What an optimal T2′ certificate looks like

Example 1: chlorine peroxide, in 6-31G

Chlorine peroxide (Cl₂O₂, SMILES ClOOCl, with its heavy atoms numbered from the left). Its nuclei are fixed at these points, in Å:
Cl1 −1.737 −0.056 −0.377
O2 −0.531 0.391 0.802
O3 0.531 −0.391 0.802
Cl4 1.737 0.056 −0.377
We keep 26 electrons in 32 delocalized RHF/6-31G orbitals, and freeze 24 core electrons. They are named by their main parts. Filled in Hartree–Fock: 1 = σ(Cl1–O2) + sp(O2) + σ(O2–O3) + sp(O3) + σ(O3–Cl4), 2 = s(Cl1) + σ(Cl1–O2) + sp(O2) − sp(O3) − σ(O3–Cl4) − s(Cl4), 3 = s(Cl1) + σ(Cl1–O2) − σ(O2–O3) + σ(O3–Cl4) + s(Cl4), 4 = s(Cl1) − sp(O2) + sp(O3) − s(Cl4), 5 = σ(Cl1–O2) − p(O2) − p(O3) − σ(O3–Cl4), 6 = s(Cl1) − σ(Cl1–O2) − p(O2) + σ(O2–O3) + p(O3) − σ(O3–Cl4) + s(Cl4), 7 = sp(O2) − p(O2) − σ(O2–O3) + sp(O3) + p(O3), 8 = p′(Cl1) − σ(Cl1–O2) + sp(O2) + p(O2) + sp(O3) − p(O3) − σ(O3–Cl4) − p′(Cl4), 9 = s(Cl1) − p(Cl1) − p′(Cl1) − σ(Cl1–O2) + sp(O2) − p(O2) − sp(O3) − p(O3) + σ(O3–Cl4) − s(Cl4) − p(Cl4) − p′(Cl4), 10 = p(Cl1) + p(Cl4), 11 = p(Cl1) − p(Cl4), 12 = p′(Cl1) + σ(Cl1–O2) − p(O2) + p(O3) + σ(O3–Cl4) − p′(Cl4), 13 = p′(Cl1) − σ(Cl1–O2) − p(O2) − p(O3) + σ(O3–Cl4) + p′(Cl4). Empty: 14 = σ*(Cl1–O2) − σ*(O2–O3) + σ*(O3–Cl4), 15 = σ*(Cl1–O2) − σ*(O3–Cl4), 16 = σ*(O2–O3). Outer (empty, and beyond the valence shells): 17–20 = s, px, py, pz on Cl1; 21–24 = s, px, py, pz on O2; 25–28 = s, px, py, pz on O3; 29–32 = s, px, py, pz on Cl4.

H is the Hamiltonian in these orbitals, defined by its integrals rounded to doubles, and E₀ is its lowest singlet energy, in this finite basis and not the continuum. Energies are in millihartree, measured from the Hartree–Fock energy, rounded to −1068.31871 hartree. Hartree–Fock means the solution that our iterations reach, which need not be the lowest. Bounds are proved, rounding errors included, and other numbers are only computed. The bounds are rounded outwards, and the windows between them come from the printed numbers. A solve can stop short of its optimum, usually by under 0.1 millihartree, so two solves of the same program can differ slightly.

A lower bound L comes from a semidefinite program that writes H − L as a sum of squares, plus terms that vanish at this electron number and spin. The P, Q and G conditions supply the squares O†O in which O is a sum of terms a_p a_q (P), of terms a†_p a†_q (Q), or of terms a†_p a_q and a constant (G). The T2′ condition supplies (C + u)†(C + u) + (C + v)(C + v)†, whose three-body parts cancel. Here C is a sum of cubic terms a†_p a_q a_r, and u and v are sums of single annihilators. We use the doublet part of T2′, in which C has spin ½ and is a sum of terms E_pq a_r, where E_pq = a†_p↑ a_q↑ + a†_p↓ a_q↓. The dual program minimizes the energy over one- and two-electron density matrices that give the vanishing terms a zero mean and no allowed square a negative one. No real state need have these relaxed density matrices. A square's mean is a quadratic form in its coefficients, so each condition says that this form's matrix has no negative eigenvalue. To write it, we normal-order the terms with respect to Hartree–Fock, and count distinct products of spin-orbital operators as orthonormal.

An upper bound comes from a trial state, for which we try two or more choices of orbitals and starting point, suggested by a rough solve with T2′, and keep the most promising. Apart from the bound, we compute the state's second-order perturbation correction, from a random sample of its terms if there are too many to sum. After the rough solve, each solve starts near the trial state's density matrices or from an earlier solution, so a relaxed value that hardly affects the lower bound can stay too close to the trial state's.

A selected-CI trial state of about 1 million determinants in localized orbitals gives E₀ ≤ −373.0, and second-order perturbation theory would lower its energy by 11.1. P, Q and G give E₀ ≥ −497.8, so the window between the bounds is 124.8 wide. Adding T2′ gives E₀ ≥ −390.0, a window of 17.0.

Where the energy is. The pair energy of two occupied orbitals is the mean of the terms of H that move an electron from each into the empty orbitals.
pair (a selection) | in the trial state | relaxed, with P, Q and G | relaxed, with T2′ too
1,7 | −7.4 | −9.1 | −7.5
5,6 | −8.3 | −9.2 | −8.7
5,7 | −10.0 | −12.2 | −10.7
6,6 | −7.3 | −9.5 | −7.5
6,7 | −13.4 | −16.4 | −14.3
6,9 | −10.1 | −12.1 | −10.4
7,7 | −12.5 | −15.5 | −12.9
8,9 | −8.4 | −9.2 | −9.0

Where the slack is. The certificate isn't unique, since a conserved quantity such as N̂ times an annihilator can be moved between C and u and v. We move all of those out of C, which makes its coefficients traceless. A block's weight is the sum of its squared coefficients, its rank counts its orthogonal squares that weigh over 1 millihartree, and its slack is the mean of its squares in the trial state. The slacks add up to the window, apart from rounding. A spin multiplet of squares counts once in the rank, and in full in the weight. With T2′, the ranks can depend on how many squares our solver starts with, and need not be what the optimum requires. With P, Q and G alone:
block | rank | weight | slack
singlet P | 159 | 6400 | 7.07
triplet P | 108 | 24000 | 10.61
singlet Q | 66 | 5100 | 12.64
triplet Q | 25 | 2500 | 5.90
singlet G | 254 | 38000 | 68.50
triplet G | 158 | 14000 | 19.98
With T2′:
block | rank | weight | slack
singlet P | 45 | 1900 | 0.07
triplet P | 22 | 620 | 0.01
singlet Q | 16 | 1800 | 0.28
triplet Q | 0 | under 1 | 0.00
singlet G | 30 | 3700 | 2.87
triplet G | 16 | 290 | 0.01
T2′ | 32 | 46000 | 13.61

Dressed annihilators. The Hartree–Fock state is annihilated by a_s if s is empty and by a†_s if s is filled. So call a_s the leading term of s, in u if s is empty and in v if it is filled. Let Z be the Gram matrix of the T2′ squares' coefficients, shared equally between the two spins, and let W be its block on the leading terms. Column s of Z W⁻¹ defines a square τ_s with the coefficient 1 on the leading term of s and 0 on the other leading terms. With no repulsion, W could be f − μ on the empty orbitals and μ − f on the filled ones, for the Fock matrix f and a Fermi level μ. The table compares them, for the valence orbitals and one outer orbital of each type. It then gives, in thousandths, the trial state's mean of the leading term's square alone (n_s or 1 − n_s, for one spin), its mean of τ_s, and the mean of τ_s at the relaxed density matrices of P, Q and G, where a negative value is a violation. We start the solver with each W_ss near |f_ss − μ|. We stop it once the bound has settled, so a W_ss that hardly affects the bound can still be well off its optimal value.
orbital (a selection) | f_ss | W_ss | leading term alone | τ_s | τ_s, relaxed
1 | −1637 | 1075 | 6.9 | 0.28 | −5.0
2 | −1303 | 800 | 7.1 | 0.33 | −6.2
3 | −1131 | 690 | 6.2 | 0.30 | −5.3
4 | −1033 | 579 | 6.7 | 0.43 | −7.2
5 | −748 | 285 | 14.6 | 0.81 | −7.8
6 | −744 | 314 | 21.6 | 0.95 | −9.1
7 | −733 | 298 | 20.1 | 0.96 | −10.8
8 | −567 | 155 | 21.9 | 1.08 | −5.8
9 | −558 | 158 | 25.9 | 1.30 | −9.5
10 | −516 | 122 | 8.0 | 0.89 | −1.8
11 | −504 | 111 | 9.0 | 1.18 | −2.7
12 | −479 | 66 | 16.8 | 2.05 | 4.6
13 | −475 | 71 | 16.7 | 2.39 | −0.4
14 | 65 | 65 | 46.3 | 3.99 | −10.2
15 | 82 | 78 | 44.8 | 3.54 | −13.7
16 | 376 | 271 | 28.5 | 1.32 | −14.6
17 | 554 | 572 | 3.3 | 0.25 | −1.3
18 | 634 | 654 | 3.0 | 0.27 | −1.7
21 | 1597 | 1489 | 3.7 | 0.20 | −1.6
22 | 1280 | 1179 | 2.9 | 0.22 | −1.9

Off the diagonal:
orbitals (a selection) | f_st | W_st
16,26 (empty) | −130 | −76
21,25 (empty) | −100 | −99
21,23 (empty) | −93 | −96
25,28 (empty) | −93 | −93

Double excitations. If the state has the amplitude t on the excitation i↑ j↓ → a↑ b↓, then to first order τ_a needs the term −t E_bj a_i and τ_i the term t E_jb a_a, in order to vanish on it. First-order perturbation theory with the diagonal of f gives t = −(ai|bj)/Δ, where Δ = f_aa + f_bb − f_ii − f_jj. The trial state's counterpart is ⟨a†_a↑ a†_b↓ a_j↓ a_i↑⟩.
i,j → a,b (a selection) | (ai|bj) | Δ | first-order t | trial state | coefficient in τ_a | in τ_i
6,6 → 14,14 | 42 | 1618 | −0.026 | −0.030 | 0.023 | −0.033
6,6 → 16,16 | 60 | 2240 | −0.027 | −0.029 | 0.031 | −0.034
6,9 → 15,14 | 46 | 1449 | −0.032 | −0.036 | 0.035 | −0.037
7,7 → 16,16 | 105 | 2218 | −0.047 | −0.055 | 0.058 | −0.062
8,6 → 15,15 | 33 | 1475 | −0.022 | −0.028 | 0.030 | −0.033
8,8 → 14,14 | 29 | 1264 | −0.023 | −0.032 | 0.033 | −0.041
8,8 → 15,15 | 45 | 1298 | −0.035 | −0.047 | 0.047 | −0.056
8,9 → 14,15 | 19 | 1272 | −0.015 | −0.028 | 0.026 | −0.027
9,8 → 14,15 | 39 | 1272 | −0.031 | −0.041 | 0.047 | −0.043
9,9 → 14,14 | 60 | 1246 | −0.048 | −0.060 | 0.067 | −0.073
9,9 → 15,15 | 30 | 1280 | −0.023 | −0.035 | 0.035 | −0.038
9,13 → 14,14 | 27 | 1163 | −0.023 | −0.031 | 0.042 | −0.034
12,9 → 15,14 | −29 | 1184 | 0.024 | 0.031 | −0.032 | 0.045
12,12 → 15,15 | 25 | 1122 | −0.022 | −0.030 | 0.037 | −0.047
13,13 → 14,14 | 25 | 1080 | −0.023 | −0.029 | 0.039 | −0.045
13,13 → 15,15 | 22 | 1114 | −0.020 | −0.031 | 0.039 | −0.045

Other terms. These are the largest coefficients of E_pq a_r in some of the τ_s. Before each we give the integral (sr|pq), to which its product with a†_s contributes.

τ_6:
p,q,r | (sr|pq) | coefficient
27,27,16 | −63 | 0.05
23,23,16 | 63 | −0.05
28,28,13 | −58 | 0.05
24,24,13 | 58 | −0.05
28,28,9 | −80 | 0.05
24,24,9 | 80 | −0.05
28,28,16 | −61 | 0.05
24,24,16 | 61 | −0.05

τ_7:
p,q,r | (sr|pq) | coefficient
26,26,16 | 94 | −0.09
22,22,16 | −94 | 0.09
27,27,16 | 91 | −0.09
23,23,16 | −91 | 0.09
25,25,16 | 78 | −0.08
21,21,16 | −78 | 0.08
28,28,16 | 83 | −0.08
24,24,16 | −83 | 0.08

τ_8:
p,q,r | (sr|pq) | coefficient
16,16,15 | 102 | −0.11
1,1,15 | 96 | −0.10
32,32,14 | 29 | −0.09
20,20,14 | −29 | 0.09
32,32,15 | −18 | 0.09
20,20,15 | −18 | 0.09
10,10,15 | −18 | 0.09
30,30,14 | 27 | −0.09

τ_14:
p,q,r | (sr|pq) | coefficient
4,3,15 | 94 | 0.18
19,19,15 | 78 | 0.18
31,31,15 | −78 | −0.18
17,17,15 | 78 | 0.18
29,29,15 | −78 | −0.18
10,11,15 | 94 | 0.17
11,10,15 | 94 | 0.17
20,20,15 | 81 | 0.17

How the squares rebuild H. The term a†_s↑ a†_p↓ a_q↓ a_r↑ has the coefficient (sr|pq) in H. The T2′ squares supply it through products of a cubic term with a single operator from u or v, which can carry any of the four indices, and through products of two cubic terms. Up to rounding, the parts in each row add up to the integral.
integral (a selection) | value | single s | single r | single p | single q | two cubic terms | P | Q and G
(1,2|7,16) | −91 | −17 | −2 | −21 | −18 | −16 | 0 | −17
(1,2|14,15) | 98 | 19 | 7 | 8 | 13 | 39 | 0 | 12
(1,16|1,16) | 88 | 29 | 6 | 29 | 6 | 1 | 0 | 17
(3,4|10,11) | 119 | 14 | 9 | 10 | 9 | 56 | 0 | 23
(5,8|7,16) | 74 | 7 | 2 | 18 | 14 | 19 | 0 | 16
(6,16|14,15) | 39 | 8 | 6 | 1 | 1 | 11 | 0 | 10
(7,16|7,16) | 105 | 20 | 15 | 20 | 15 | 12 | 1 | 21
(7,16|14,15) | −61 | −16 | −12 | −2 | −3 | −15 | 0 | −13
(10,11|10,11) | 146 | 12 | 13 | 12 | 13 | 64 | 0 | 31
(10,11|14,15) | 94 | 5 | 6 | 13 | 14 | 49 | 0 | 6
(14,15|14,15) | 127 | 14 | 16 | 14 | 16 | 50 | 2 | 13
(21,24|21,24) | 84 | 4 | 14 | 4 | 14 | 21 | 28 | 1

Example 2: formaldehyde oxide with its C–O2 bond stretched to 1.75 Å, in 6-31G

The definitions and methods carry over from above, with every symbol now referring to this example.

Formaldehyde oxide (CH₂O₂, SMILES C=[O+][O-], with its heavy atoms numbered from the left), with its C–O2 bond stretched from 1.25 to 1.75 Å. Its nuclei are fixed at these points, in Å:
C 0.341 −1.354 0
O2 −0.514 0.173 0
O3 0.115 1.301 0
H4 1.423 −1.427 0
H5 −0.282 −2.235 0
We keep 18 electrons in 28 localized RHF/6-31G orbitals, and freeze 6 core electrons. Filled in Hartree–Fock: 1 = σ(C–O2), 2 = σ(C–H4), 3 = σ(C–H5), 4 = sp(O2), 5 = pz(O2), 6 = σ(O2–O3), 7 = s(O3), 8 = p(O3), 9 = pz(O3). Empty: 10 = pz(C), 11 = σ*(C–O2), 12 = σ*(C–H4), 13 = σ*(C–H5), 14 = σ*(O2–O3). Outer (empty, and beyond the valence shells): 15–18 = s, px, py, pz on C; 19–22 = s, px, py, pz on O2; 23–26 = s, px, py, pz on O3; 27 = s on H4; 28 = s on H5.

Energies are in millihartree, measured from the Hartree–Fock energy, rounded to −188.31211 hartree.

A selected-CI trial state of about 1 million determinants in natural orbitals gives E₀ ≤ −478.6, and second-order perturbation theory would lower its energy by 10.7. P, Q and G give E₀ ≥ −603.9, so the window between the bounds is 125.3 wide. Adding T2′ gives E₀ ≥ −496.4, a window of 17.8.

Where the energy is.
pair (a selection) | in the trial state | relaxed, with P, Q and G | relaxed, with T2′ too
1,1: σ(C–O2), σ(C–O2) | −19.7 | −25.1 | −20.7
1,5: σ(C–O2), pz(O2) | −27.8 | −35.9 | −29.0
3,3: σ(C–H5), σ(C–H5) | −17.1 | −23.9 | −18.2
5,5: pz(O2), pz(O2) | −13.0 | −16.7 | −13.5
6,6: σ(O2–O3), σ(O2–O3) | −19.3 | −25.0 | −20.1
6,8: σ(O2–O3), p(O3) | −14.3 | −18.3 | −15.4
8,9: p(O3), pz(O3) | −17.0 | −19.3 | −17.9

Where the slack is. With P, Q and G alone:
block | rank | weight | slack
singlet P | 178 | 13000 | 10.29
triplet P | 127 | 27000 | 10.09
singlet Q | 34 | 3100 | 11.59
triplet Q | 10 | 1200 | 3.69
singlet G | 178 | 34000 | 68.06
triplet G | 101 | 14000 | 21.50
With T2′:
block | rank | weight | slack
singlet P | 67 | 4800 | 0.23
triplet P | 36 | 2000 | 0.01
singlet Q | 13 | 1200 | 0.56
triplet Q | 0 | under 1 | 0.00
singlet G | 26 | 4100 | 2.80
triplet G | 3 | 17 | 0.00
T2′ | 32 | 43000 | 14.13

Dressed annihilators. Here W is nearly singular, so in forming the τ_s we don't count the leading term of 10.
orbital (a selection) | f_ss | W_ss | leading term alone | τ_s | τ_s, relaxed
1 σ(C–O2) | −668 | 306 | 89.4 | 3.52 | −20.5
2 σ(C–H4) | −831 | 392 | 15.7 | 0.78 | −9.5
3 σ(C–H5) | −834 | 397 | 15.6 | 0.79 | −9.8
4 sp(O2) | −970 | 491 | 14.5 | 1.50 | −6.8
5 pz(O2) | −552 | 161 | 119.0 | 4.39 | −23.6
6 σ(O2–O3) | −1073 | 655 | 28.0 | 0.87 | −8.4
7 s(O3) | −997 | 520 | 9.8 | 0.82 | −8.5
8 p(O3) | −444 | 96 | 29.4 | 6.81 | −8.9
9 pz(O3) | −424 | 71 | 226.2 | 11.91 | −55.2
10 pz(C) | 4 | 16 | 329.9 | – | –
11 σ*(C–O2) | 205 | 112 | 106.9 | 5.20 | −28.6
12 σ*(C–H4) | 520 | 479 | 11.3 | 0.54 | −5.0
13 σ*(C–H5) | 520 | 481 | 11.0 | 0.50 | −4.7
14 σ*(O2–O3) | 505 | 287 | 41.2 | 1.46 | −11.2
15 outer s(C) | 926 | 872 | 1.4 | 0.14 | −0.5
16 outer px(C) | 793 | 761 | 1.8 | 0.20 | −0.8
19 outer s(O2) | 1648 | 1459 | 3.6 | 0.22 | −1.3
20 outer px(O2) | 1306 | 1101 | 4.8 | 0.29 | −1.9
27 outer s(H4) | 784 | 745 | 1.3 | 0.15 | 0.0

Off the diagonal:
orbitals (a selection) | f_st | W_st
4,6 (occupied) | −317 | 266
6,7 (occupied) | −316 | 253
1,4 (occupied) | −182 | 152
2,3 (occupied) | −128 | 114
13,28 (empty) | 384 | 317
12,27 (empty) | 378 | 314
14,25 (empty) | −161 | −90
19,23 (empty) | −158 | −150

Double excitations.
i,j → a,b (a selection) | (ai|bj) | Δ | first-order t | trial state | coefficient in τ_a | in τ_i
1,1 → 11,11: σ(C–O2), σ(C–O2) → σ*(C–O2), σ*(C–O2) | 170 | 1746 | −0.097 | −0.093 | 0.157 | −0.155
1,5 → 10,11: σ(C–O2), pz(O2) → pz(C), σ*(C–O2) | 11 | 1429 | −0.008 | −0.033 | – | −0.011
2,2 → 12,12: σ(C–H4), σ(C–H4) → σ*(C–H4), σ*(C–H4) | 156 | 2702 | −0.058 | −0.075 | 0.067 | −0.056
5,1 → 10,11: pz(O2), σ(C–O2) → pz(C), σ*(C–O2) | 91 | 1429 | −0.064 | −0.071 | – | −0.090
5,5 → 10,10: pz(O2), pz(O2) → pz(C), pz(C) | 73 | 1112 | −0.066 | −0.078 | – | −0.123
5,5 → 22,22: pz(O2), pz(O2) → outer pz(O2), outer pz(O2) | 132 | 3522 | −0.037 | −0.027 | 0.045 | −0.021
6,1 → 14,11: σ(O2–O3), σ(C–O2) → σ*(O2–O3), σ*(C–O2) | −64 | 2451 | 0.026 | 0.033 | −0.022 | 0.025
6,6 → 14,14: σ(O2–O3), σ(O2–O3) → σ*(O2–O3), σ*(O2–O3) | 205 | 3156 | −0.065 | −0.076 | 0.081 | −0.085
7,7 → 14,14: s(O3), s(O3) → σ*(O2–O3), σ*(O2–O3) | 90 | 3004 | −0.030 | −0.029 | 0.040 | −0.061
8,6 → 11,14: p(O3), σ(O2–O3) → σ*(C–O2), σ*(O2–O3) | −92 | 2227 | 0.041 | 0.023 | −0.043 | 0.067
8,8 → 24,24: p(O3), p(O3) → outer px(O3), outer px(O3) | 118 | 3466 | −0.034 | −0.035 | 0.039 | −0.001
9,1 → 10,11: pz(O3), σ(C–O2) → pz(C), σ*(C–O2) | −31 | 1301 | 0.024 | 0.065 | – | 0.063
9,1 → 10,14: pz(O3), σ(C–O2) → pz(C), σ*(O2–O3) | 14 | 1601 | −0.009 | −0.026 | – | −0.020
9,1 → 11,10: pz(O3), σ(C–O2) → σ*(C–O2), pz(C) | −4 | 1301 | 0.003 | 0.028 | −0.030 | 0.070
9,5 → 10,10: pz(O3), pz(O2) → pz(C), pz(C) | −22 | 984 | 0.022 | 0.058 | – | 0.104
9,6 → 10,14: pz(O3), σ(O2–O3) → pz(C), σ*(O2–O3) | −38 | 2006 | 0.019 | 0.036 | – | 0.042
9,8 → 10,11: pz(O3), p(O3) → pz(C), σ*(C–O2) | 37 | 1077 | −0.034 | −0.043 | – | −0.086
9,9 → 10,10: pz(O3), pz(O3) → pz(C), pz(C) | 34 | 856 | −0.040 | −0.082 | – | −0.155
9,9 → 10,26: pz(O3), pz(O3) → pz(C), outer pz(O3) | −40 | 2123 | 0.019 | 0.023 | – | 0.022

Other terms.

τ_1, led by σ(C–O2):
p,q,r | (sr|pq) | coefficient
2,2,11: σ(C–H4), σ(C–H4), σ*(C–O2) | 109 | −0.23
12,12,11: σ*(C–H4), σ*(C–H4), σ*(C–O2) | 103 | −0.22
13,13,11: σ*(C–H5), σ*(C–H5), σ*(C–O2) | 101 | −0.22
3,3,11: σ(C–H5), σ(C–H5), σ*(C–O2) | 105 | −0.22
18,18,11: outer pz(C), outer pz(C), σ*(C–O2) | 90 | −0.22
10,10,11: pz(C), pz(C), σ*(C–O2) | 87 | −0.20
4,4,11: sp(O2), sp(O2), σ*(C–O2) | −199 | 0.20
17,17,11: outer py(C), outer py(C), σ*(C–O2) | 83 | −0.18

τ_5, led by pz(O2):
p,q,r | (sr|pq) | coefficient
18,18,10: outer pz(C), outer pz(C), pz(C) | 61 | −0.41
15,15,10: outer s(C), outer s(C), pz(C) | 48 | −0.30
10,10,10: pz(C), pz(C), pz(C) | 55 | −0.30
2,2,10: σ(C–H4), σ(C–H4), pz(C) | 69 | −0.30
3,3,10: σ(C–H5), σ(C–H5), pz(C) | 68 | −0.29
13,13,10: σ*(C–H5), σ*(C–H5), pz(C) | 61 | −0.27
12,12,10: σ*(C–H4), σ*(C–H4), pz(C) | 62 | −0.27
15,10,15: outer s(C), pz(C), outer s(C) | 12 | −0.26

τ_8, led by p(O3):
p,q,r | (sr|pq) | coefficient
7,8,7: s(O3), p(O3), s(O3) | 130 | −0.39
23,24,7: outer s(O3), outer px(O3), s(O3) | 90 | −0.33
7,7,11: s(O3), s(O3), σ*(C–O2) | 150 | −0.33
23,23,11: outer s(O3), outer s(O3), σ*(C–O2) | 99 | −0.29
23,23,8: outer s(O3), outer s(O3), p(O3) | 571 | −0.28
24,24,11: outer px(O3), outer px(O3), σ*(C–O2) | 113 | −0.27
24,24,8: outer px(O3), outer px(O3), p(O3) | 591 | −0.26
7,7,8: s(O3), s(O3), p(O3) | 698 | −0.26

How the squares rebuild H.
integral (a selection) | value | single s | single r | single p | single q | two cubic terms | P | Q and G
(1,4|11,4) | −53 | 2 | −20 | −3 | −19 | −2 | 0 | −12
(1,8|1,11) | −54 | −12 | 1 | −10 | −10 | −10 | 0 | −13
(1,11|1,11) | 170 | 36 | 20 | 36 | 20 | 24 | 1 | 34
(1,11|21,11) | 72 | 9 | 0 | 22 | −4 | 17 | 0 | 29
(6,14|6,14) | 205 | 48 | 24 | 48 | 24 | 16 | 0 | 45
(7,8|7,8) | 130 | 28 | 3 | 28 | 3 | 3 | 0 | 65
(7,8|23,24) | 90 | 39 | 9 | 5 | 21 | 14 | 0 | 1
(7,9|7,9) | 142 | 75 | 2 | 75 | 2 | −1 | 0 | −12
(7,9|23,26) | 101 | 60 | 6 | 5 | 19 | 10 | 0 | 0
(9,26|14,25) | 83 | 2 | 29 | −1 | 32 | 3 | 1 | 17
(10,18|10,18) | 99 | 0 | 38 | 0 | 38 | 3 | 5 | 14
(23,26|23,26) | 95 | 2 | 14 | 2 | 14 | 9 | 55 | 1

Example 3: formaldehyde oxide with its C–O2 bond stretched to 2.05 Å, in 6-31G

The definitions and methods carry over from above, with every symbol now referring to this example.

Formaldehyde oxide (CH₂O₂, SMILES C=[O+][O-], with its heavy atoms numbered from the left), with its C–O2 bond stretched from 1.25 to 2.05 Å. Its nuclei are fixed at these points, in Å:
C 0.439 −1.529 0
O2 −0.563 0.26 0
O3 0.066 1.388 0
H4 1.52 −1.601 0
H5 −0.184 −2.409 0
We keep 18 electrons in 28 localized RHF/6-31G orbitals, and freeze 6 core electrons. Filled in Hartree–Fock: 1 = σ(C–O2), 2 = σ(C–H4), 3 = σ(C–H5), 4 = s(O2), 5 = pz(O2), 6 = σ(O2–O3), 7 = π(O2–O3), 8 = s(O3), 9 = pz(O3). Empty: 10 = pz(C), 11 = σ*(C–O2–O3), 12 = σ*(C–H4), 13 = σ*(C–H5), 14 = σ*(O2–O3). Outer (empty, and beyond the valence shells): 15–18 = s, px, py, pz on C; 19–22 = s, px, py, pz on O2; 23–26 = s, px, py, pz on O3; 27 = s on H4; 28 = s on H5.

Energies are in millihartree, measured from the Hartree–Fock energy, rounded to −188.29315 hartree.

A selected-CI trial state of about 500,000 determinants in natural orbitals gives E₀ ≤ −471.4, and second-order perturbation theory would lower its energy by 12.5. P, Q and G give E₀ ≥ −600.0, so the window between the bounds is 128.6 wide. Adding T2′ gives E₀ ≥ −493.3, a window of 21.9.

Where the energy is.
pair (a selection) | in the trial state | relaxed, with P, Q and G | relaxed, with T2′ too
1,1: σ(C–O2), σ(C–O2) | −8.1 | −13.5 | −9.2
3,3: σ(C–H5), σ(C–H5) | −16.3 | −22.6 | −17.8
4,4: s(O2), s(O2) | −8.0 | −14.1 | −9.0
6,6: σ(O2–O3), σ(O2–O3) | −21.3 | −26.4 | −22.2
6,7: σ(O2–O3), π(O2–O3) | −27.1 | −32.4 | −28.4
7,7: π(O2–O3), π(O2–O3) | −9.2 | −14.7 | −10.6
7,8: π(O2–O3), s(O3) | −10.1 | −13.6 | −11.1
8,8: s(O3), s(O3) | −7.9 | −13.1 | −8.8

Where the slack is. With P, Q and G alone:
block | rank | weight | slack
singlet P | 177 | 13000 | 11.20
triplet P | 126 | 27000 | 10.35
singlet Q | 33 | 3100 | 12.21
triplet Q | 10 | 1000 | 3.26
singlet G | 175 | 34000 | 68.47
triplet G | 101 | 14000 | 23.02
With T2′:
block | rank | weight | slack
singlet P | 65 | 5000 | 0.37
triplet P | 33 | 2100 | 0.01
singlet Q | 13 | 1200 | 0.69
triplet Q | 0 | under 1 | 0.00
singlet G | 25 | 4300 | 3.30
triplet G | 0 | under 1 | 0.00
T2′ | 32 | 43000 | 17.46

Dressed annihilators. Here W is nearly singular, so in forming the τ_s we don't count the leading terms of 9 and 10.
orbital (a selection) | f_ss | W_ss | leading term alone | τ_s | τ_s, relaxed
1 σ(C–O2) | −514 | 153 | 251.8 | 10.23 | −38.7
2 σ(C–H4) | −767 | 326 | 25.7 | 1.40 | −10.0
3 σ(C–H5) | −774 | 333 | 23.4 | 1.34 | −10.0
4 s(O2) | −1045 | 517 | 14.1 | 1.46 | −8.9
5 pz(O2) | −569 | 118 | 199.4 | 3.80 | −30.0
6 σ(O2–O3) | −1084 | 634 | 26.2 | 1.16 | −8.0
7 π(O2–O3) | −530 | 164 | 32.5 | 4.95 | −25.4
8 s(O3) | −1016 | 481 | 9.2 | 1.21 | −8.4
9 pz(O3) | −498 | 79 | 274.1 | – | –
10 pz(C) | 55 | 14 | 457.0 | – | –
11 σ*(C–O2–O3) | 150 | 72 | 269.0 | 11.02 | −34.7
12 σ*(C–H4) | 559 | 488 | 10.7 | 0.67 | −5.2
13 σ*(C–H5) | 562 | 491 | 10.6 | 0.64 | −5.0
14 σ*(O2–O3) | 446 | 265 | 60.7 | 2.77 | −12.7
15 outer s(C) | 972 | 860 | 1.4 | 0.18 | −0.6
16 outer px(C) | 810 | 743 | 1.8 | 0.26 | −0.9
19 outer s(O2) | 1586 | 1403 | 3.7 | 0.30 | −1.4
20 outer px(O2) | 1272 | 1059 | 4.7 | 0.37 | −2.2
27 outer s(H4) | 808 | 646 | 1.2 | 0.20 | 0.1

Off the diagonal:
orbitals (a selection) | f_st | W_st
4,6 (occupied) | −324 | 261
6,8 (occupied) | −322 | 247
1,2 (occupied) | −122 | 78
5,9 (occupied) | −121 | 88
13,28 (empty) | 390 | 302
12,27 (empty) | 386 | 297
19,23 (empty) | −175 | −168
10,18 (empty) | −158 | −74

Double excitations.
i,j → a,b (a selection) | (ai|bj) | Δ | first-order t | trial state | coefficient in τ_a | in τ_i
1,1 → 11,11: σ(C–O2), σ(C–O2) → σ*(C–O2–O3), σ*(C–O2–O3) | 86 | 1328 | −0.065 | −0.059 | 0.176 | −0.140
1,5 → 10,11: σ(C–O2), pz(O2) → pz(C), σ*(C–O2–O3) | 1 | 1288 | −0.001 | −0.028 | – | −0.001
1,5 → 11,10: σ(C–O2), pz(O2) → σ*(C–O2–O3), pz(C) | 21 | 1288 | −0.016 | −0.065 | 0.026 | −0.016
1,9 → 10,11: σ(C–O2), pz(O3) → pz(C), σ*(C–O2–O3) | −1 | 1217 | 0.001 | 0.027 | – | −0.004
2,2 → 12,12: σ(C–H4), σ(C–H4) → σ*(C–H4), σ*(C–H4) | 158 | 2652 | −0.060 | −0.074 | 0.069 | −0.051
2,2 → 27,27: σ(C–H4), σ(C–H4) → outer s(H4), outer s(H4) | 73 | 3150 | −0.023 | −0.022 | 0.023 | −0.018
3,3 → 13,13: σ(C–H5), σ(C–H5) → σ*(C–H5), σ*(C–H5) | 158 | 2672 | −0.059 | −0.074 | 0.068 | −0.049
3,3 → 28,28: σ(C–H5), σ(C–H5) → outer s(H5), outer s(H5) | 72 | 3162 | −0.023 | −0.022 | 0.020 | −0.018
4,4 → 14,14: s(O2), s(O2) → σ*(O2–O3), σ*(O2–O3) | 49 | 2982 | −0.016 | −0.020 | 0.025 | −0.031
5,1 → 10,14: pz(O2), σ(C–O2) → pz(C), σ*(O2–O3) | −3 | 1584 | 0.002 | 0.020 | – | 0.006
5,5 → 22,22: pz(O2), pz(O2) → outer pz(O2), outer pz(O2) | 148 | 3516 | −0.042 | −0.026 | 0.050 | −0.027
6,6 → 14,14: σ(O2–O3), σ(O2–O3) → σ*(O2–O3), σ*(O2–O3) | 207 | 3060 | −0.068 | −0.076 | 0.088 | −0.077
7,6 → 11,14: π(O2–O3), σ(O2–O3) → σ*(C–O2–O3), σ*(O2–O3) | −142 | 2210 | 0.064 | 0.036 | −0.060 | 0.085
7,7 → 24,24: π(O2–O3), π(O2–O3) → outer px(O3), outer px(O3) | 75 | 3548 | −0.021 | −0.022 | 0.025 | −0.004
8,8 → 14,14: s(O3), s(O3) → σ*(O2–O3), σ*(O2–O3) | 80 | 2924 | −0.027 | −0.027 | 0.036 | −0.058
8,8 → 23,23: s(O3), s(O3) → outer s(O3), outer s(O3) | 102 | 5072 | −0.020 | −0.022 | 0.021 | −0.020
9,1 → 10,11: pz(O3), σ(C–O2) → pz(C), σ*(C–O2–O3) | −7 | 1217 | 0.006 | 0.069 | – | –
9,1 → 10,14: pz(O3), σ(C–O2) → pz(C), σ*(O2–O3) | 2 | 1513 | −0.001 | −0.026 | – | –
9,9 → 26,26: pz(O3), pz(O3) → outer pz(O3), outer pz(O3) | 153 | 3440 | −0.044 | −0.021 | 0.055 | –

Other terms.

τ_2, led by σ(C–H4):
p,q,r | (sr|pq) | coefficient
12,12,2: σ*(C–H4), σ*(C–H4), σ(C–H4) | 639 | −0.29
27,27,2: outer s(H4), outer s(H4), σ(C–H4) | 488 | −0.29
27,12,27: outer s(H4), σ*(C–H4), outer s(H4) | −73 | 0.26
27,12,12: outer s(H4), σ*(C–H4), σ*(C–H4) | −34 | 0.25
2,2,2: σ(C–H4), σ(C–H4), σ(C–H4) | 693 | −0.22
27,27,12: outer s(H4), outer s(H4), σ*(C–H4) | −112 | 0.20
27,2,27: outer s(H4), σ(C–H4), outer s(H4) | 73 | −0.12
15,15,2: outer s(C), outer s(C), σ(C–H4) | 400 | −0.10

τ_6, led by σ(O2–O3):
p,q,r | (sr|pq) | coefficient
4,4,14: s(O2), s(O2), σ*(O2–O3) | 176 | −0.08
8,8,8: s(O3), s(O3), s(O3) | −10 | 0.08
25,25,14: outer py(O3), outer py(O3), σ*(O2–O3) | −124 | 0.08
8,8,14: s(O3), s(O3), σ*(O2–O3) | −173 | 0.08
24,24,14: outer px(O3), outer px(O3), σ*(O2–O3) | −122 | 0.08
9,9,14: pz(O3), pz(O3), σ*(O2–O3) | −168 | 0.08
23,24,8: outer s(O3), outer px(O3), s(O3) | −16 | 0.08
6,14,14: σ(O2–O3), σ*(O2–O3), σ*(O2–O3) | 207 | −0.08

How the squares rebuild H.
integral (a selection) | value | single s | single r | single p | single q | two cubic terms | P | Q and G
(4,5|4,5) | 140 | 44 | 2 | 44 | 2 | 0 | 0 | 46
(4,5|19,22) | 97 | 37 | 11 | 5 | 30 | 13 | 0 | 0
(6,14|6,14) | 207 | 46 | 25 | 46 | 25 | 18 | 0 | 45
(6,14|25,14) | 73 | 20 | 3 | 28 | −13 | 9 | 0 | 27
(7,8|11,8) | 59 | 1 | 26 | 0 | 22 | 3 | 0 | 7
(7,11|7,11) | 161 | 32 | 5 | 32 | 5 | 44 | 0 | 42
(8,9|8,9) | 144 | 74 | 2 | 74 | 2 | −8 | 0 | 0
(8,9|23,26) | 100 | 54 | 6 | 6 | 24 | 9 | 0 | 0
(9,26|14,25) | 85 | 2 | 30 | −2 | 32 | 3 | 1 | 18
(10,18|10,18) | 106 | 0 | 40 | 0 | 40 | 6 | 9 | 11
(19,22|19,22) | 95 | 4 | 21 | 4 | 21 | 16 | 29 | 1